Sharing the field among bonds: the XYZ model in a field on an infinite decorated chain of three sites per cell

Each site has a spin ½ with Pauli matrices X, Y, Z, and a string is a product of these. H is the sum of h over all shifts of the site numbers by multiples of 3. Enclose the ground-state energy per cell, e₀, for
  (a) h = −2X₁X₂ − Y₁Y₂ − 2X₁X₄ + Y₁Y₄ − 2X₂X₃ − Y₂Y₃ − 2X₃X₆ + Y₃Y₆ − 8Z₁ − 8Z₂ − 8Z₃
  (b) h = −18X₁X₂ − 8Y₁Y₂ − 7X₁X₄ − 2Y₁Y₄ + 2Z₁Z₄ − 18X₂X₃ − 8Y₂Y₃ − 7X₃X₆ − 2Y₃Y₆ + 2Z₃Z₆ − 24Z₁ − 24Z₂ − 24Z₃
  (c) h = 3X₁X₂ − 3X₁X₄ − Y₁Y₄ − Z₁Z₄ + 3X₂X₃ − 3X₃X₆ − Y₃Y₆ − Z₃Z₆ − Z₁ − 8Z₂ − Z₃
  (d) h = 3X₁X₂ − Y₁Y₂ − 3X₁X₄ − Y₁Y₄ + Z₁Z₄ + 3X₂X₃ − Y₂Y₃ − 3X₃X₆ − Y₃Y₆ + Z₃Z₆ − 6Z₁ − 8Z₂ − 6Z₃

Bounds are rounded outwards (lower ones down, upper ones up). Percentages come from the rounded numbers as printed.

(a) Giving each term its own lowest eigenvalue, e₀ ≥ −36. On one bond, ZZ = q = ±1 is conserved, so YY = −qXX and the second Z is q times the first. That leaves two anticommuting strings, so xXX + yYY + zZZ with fields −b and −b′ has the lowest level qz − √((x − qy)² + (b + qb′)²), listed below for q = 1 and then −1. Each site's field may be divided among its bonds so as to raise the total. Split h, up to shifts, into the left sides of
  −2X₁X₂ − Y₁Y₂ − (1/2)Z₁ − 4Z₂ ≥ min(−√(1² + (9/2)²), −√(3² + (7/2)²)) = −√85/2
  −2X₁X₄ + Y₁Y₄ − 3Z₁ − (9/2)Z₄ ≥ min(−√(3² + (15/2)²), −√(1² + (3/2)²)) = −3√29/2
  −2X₂X₃ − Y₂Y₃ − 4Z₂ − (1/2)Z₃ ≥ −√85/2
  −2X₃X₆ + Y₃Y₆ − 5Z₃ − (5/2)Z₆ ≥ min(−√(3² + (15/2)²), −√(1² + (5/2)²)) = −3√29/2
So e₀ ≥ −3√29 − √85 ≥ −25.3751.

For an upper bound, take the state with Z₁ = Z₂ = Z₃ = 1, repeated every three sites. Only products of the fixed strings have nonzero means, so ⟨X₁X₂⟩ = ⟨Y₁Y₂⟩ = ⟨X₁X₄⟩ = ⟨Y₁Y₄⟩ = ⟨X₂X₃⟩ = ⟨Y₂Y₃⟩ = ⟨X₃X₆⟩ = ⟨Y₃Y₆⟩ = 0. This gives ⟨h⟩ = −8 − 8 − 8 = −24.

Hence −25.3751 ≤ e₀ ≤ −24, a gap of 5.7% of the trial energy's depth below the spectrum's mean (at 0). A ring of 12 sites gives −24.631 (uncertified).

(b) Term by term, e₀ ≥ −146. Split h, up to shifts, into the left sides of
  −18X₁X₂ − 8Y₁Y₂ − 12Z₁ − 12Z₂ ≥ min(−√(10² + 24²), −√(26² + 0²)) = −26
  −7X₁X₄ − 2Y₁Y₄ + 2Z₁Z₄ − 6Z₁ − 6Z₄ ≥ min(2 − √(5² + 12²), −2 − √(9² + 0²)) = −11
  −18X₂X₃ − 8Y₂Y₃ − 12Z₂ − 12Z₃ ≥ −26
  −7X₃X₆ − 2Y₃Y₆ + 2Z₃Z₆ − 6Z₃ − 6Z₆ ≥ −11
So e₀ ≥ −74.

Both values of q tie on every bond, as these fields are tuned to make a product state exact. With ⟨Z⟩ = 2/3 and ⟨X⟩ = √5/3 on every site, ⟨h⟩ = −50·(5/9) + 4·(4/9) − 72·(2/3) = −74. The bounds meet, so e₀ = −74.

(c) Term by term, e₀ ≥ −26. Split h, up to shifts, into the left sides of
  3X₁X₂ − 4Z₂ ≥ min(−√(3² + 4²), −√(3² + 4²)) = −5
  −3X₁X₄ − Y₁Y₄ − Z₁Z₄ − (1/2)Z₁ − (1/2)Z₄ ≥ min(−1 − √(2² + 1²), 1 − √(4² + 0²)) = −1 − √5
  3X₂X₃ − 4Z₂ ≥ −5
  −3X₃X₆ − Y₃Y₆ − Z₃Z₆ − (1/2)Z₃ − (1/2)Z₆ ≥ −1 − √5
So e₀ ≥ −12 − 2√5 ≥ −16.4722.

For an upper bound, take these blocks side by side (unnormalized, with Z = 1 on ↑), repeated every three sites:
  5|↑⟩ + 4|↓⟩ on site 1, with ⟨X₁⟩ = 40/41, ⟨Y₁⟩ = 0, ⟨Z₁⟩ = 9/41
  3|↑⟩ − |↓⟩ on site 2, with ⟨X₂⟩ = −3/5, ⟨Z₂⟩ = 4/5
  5|↑⟩ + 4|↓⟩ on site 3, with ⟨X₃⟩ = 40/41, ⟨Y₃⟩ = 0, ⟨Z₃⟩ = 9/41
A term's mean is the product of its parts' means in the blocks. This gives ⟨h⟩ = 3·(40/41)·(−3/5) − 3·(40/41)·(40/41) − (9/41)·(9/41) + 3·(−3/5)·(40/41) − 3·(40/41)·(40/41) − (9/41)·(9/41) − 9/41 − 8·(4/5) − 9/41 ≤ −16.1584.

Hence −16.4722 ≤ e₀ ≤ −16.1584, a gap of 1.9% of the trial energy's depth below the spectrum's mean (at 0). A ring of 12 sites gives −16.186.

(d) Term by term, e₀ ≥ −38. Split h, up to shifts, into the left sides of
  3X₁X₂ − Y₁Y₂ − 4Z₂ ≥ min(−√(4² + 4²), −√(2² + 4²)) = −4√2
  −3X₁X₄ − Y₁Y₄ + Z₁Z₄ − 3Z₁ − 3Z₄ ≥ min(1 − √(2² + 6²), −1 − √(4² + 0²)) = 1 − 2√10
  3X₂X₃ − Y₂Y₃ − 4Z₂ ≥ −4√2
  −3X₃X₆ − Y₃Y₆ + Z₃Z₆ − 3Z₃ − 3Z₆ ≥ 1 − 2√10
So e₀ ≥ 2 − 8√2 − 4√10 ≥ −21.9629.

For an upper bound, take the state, repeated every three sites:
  7|↑↑↑⟩ + 3|↑↑↓⟩ − |↑↓↑⟩ − |↑↓↓⟩ + 3|↓↑↑⟩ + |↓↑↓⟩ − |↓↓↑⟩ − |↓↓↓⟩ on sites 1, 2 and 3, with ⟨X₁⟩ = ⟨X₃⟩ = 13/18, ⟨Y₁⟩ = ⟨Y₃⟩ = 0, ⟨Z₁⟩ = ⟨Z₃⟩ = 2/3, ⟨Z₂⟩ = 8/9, ⟨X₁X₂⟩ = ⟨X₂X₃⟩ = −7/18, ⟨Y₁Y₂⟩ = ⟨Y₂Y₃⟩ = 1/6
This gives ⟨h⟩ = 3·(−7/18) − 1/6 − 3·(13/18)·(13/18) + (2/3)·(2/3) + 3·(−7/18) − 1/6 − 3·(13/18)·(13/18) + (2/3)·(2/3) − 6·(2/3) − 8·(8/9) − 6·(2/3) = −1081/54 ≤ −20.0185.

Hence −21.9629 ≤ e₀ ≤ −20.0185, a gap of 9.7% of the trial energy's depth below the spectrum's mean (at 0). A ring of 12 sites gives −20.176.